Frustrating spins 1 on a triply bridged pair of tetrahedra

All 8 sites have spin s = 1. H = Σ J Sᵢ·Sⱼ over 15 bonds:
J = 2 on 1–3, 1–4, 5–7, 6–7, 7–8
J = 1 on 2–3, 2–4, 2–7, 3–6, 4–5
J = x on 1–2, 3–4, 5–6, 5–8, 6–8
As x rises from 0, bound the first point x* at which the ground state's total spin changes.

Bounds are rounded outwards (lower ones down, upper ones up), and the intercepts and slopes of the states' lines are rounded up. Percentages come from the printed bounds.

Write H = A + xB. For x ≤ 0, Lieb–Mattis applies to the sublattices {1,2,5,6,8} and {3,4,7}, of spins 5×1 = 5 and 3×1 = 3, so S = 2. Let E be the lowest energy with S = 2, and F that of the other 8 sectors. Certified diagonalization (<0.1 s) gives, at x = 0:
S | multiplets | energy ≥ | slope ⟨B⟩ ≤
0 | 91 | −15.513 | 1.226
1 | 232 | −17.427 | 3.039
2 | 280 | −19.275 | 4.812
3 | 238 | −16.918 | 4.788
4 | 154 | −13.462 | 4.701
5 | 76 | −8.402 | 4.795
The 3 sectors left out have energy ≥ −1.689.

Split B into solvable pieces, with S(…) summing spins:
  0.5 S(5,6,8)² ≥ 0
  S₁·S₂ ≥ −1×(1 + 1) = −2
  S₃·S₄ ≥ −1×(1 + 1) = −2
Subtract the squares' s(s+1) terms, 1.5×2 = 3. So B ≥ −2 − 2 − 3 = −7. By Weyl, F ≥ −17.427 − 7x while E's state at x = 0 gives E ≤ −19.274 + 4.812x, so x* ≥ 1.847/11.812 ≥ 0.156.

E and F are concave, so they lie above their chords and below their states' lines ⟨A⟩ + x⟨B⟩. The spin holds while one of E's lines is under F's chords, and has changed once one of F's lines is under E's chords. A coarse scan first finds the spin changed at x = 1, so start there.
x = 1: E ≥ −14.773 with line −18.476 + 3.704x, and F ≥ −15.408 (S = 1) with line −16.868 + 1.461x.
  −19.274 + 4.812x minus F's chord is −1.847 at 0 and 0.946 at 1, so x* ≥ 1×1.847/2.793 ≥ 0.66.
  −16.868 + 1.461x minus E's chord is 2.407 at 0 and −0.634 at 1, so x* ≤ 1×2.407/3.041 ≤ 0.80.
x = 0.7: E ≥ −16.008 with line −19.092 + 4.408x, and F ≥ −15.896 (S = 1) with line −17.129 + 1.763x.
  [0, 0.7] is safe: at worst, at 0.7, −16.006 < −15.896.
  −19.092 + 4.408x minus F's chord is −0.1104 at 0.7 and 0.724 at 1, so x* ≥ 0.7 + 0.3×0.1104/0.8344 ≥ 0.7396.
  −17.129 + 1.763x minus E's chord is 0.1131 at 0.7 and −0.593 at 1, so x* ≤ 0.7 + 0.3×0.1131/0.7061 ≤ 0.7481.
x = 0.75: E ≥ −15.7888 with line −19.0397 + 4.3347x, and F ≥ −15.8087 (S = 1) with line −17.0999 + 1.7219x.
  −19.0397 + 4.3347x minus F's chord is −0.10941 at 0.7 and 0.020025 at 0.75, so x* ≥ 0.7 + 0.05×0.10941/0.129435 ≥ 0.7422.
  −17.0999 + 1.7219x minus E's chord is 0.11343 at 0.7 and −0.019675 at 0.75, so x* ≤ 0.7 + 0.05×0.11343/0.133105 ≤ 0.7427.

So 0.7422 ≤ x* ≤ 0.7427. The width is 0.067% of the lower end, and Weyl's bound reached 21% of that end. To first order in x, S = 1 would cross at (−17.427 + 19.275)/(4.812 − 3.039) ≈ 1.04. Classical spins start to cant near 0.689. Further diagonalization finds a ground state with S = 1 at x = 0.745 and 1; S = 0 at x = 1.5, 2 and 3; S = 1 at x = 5 and 10.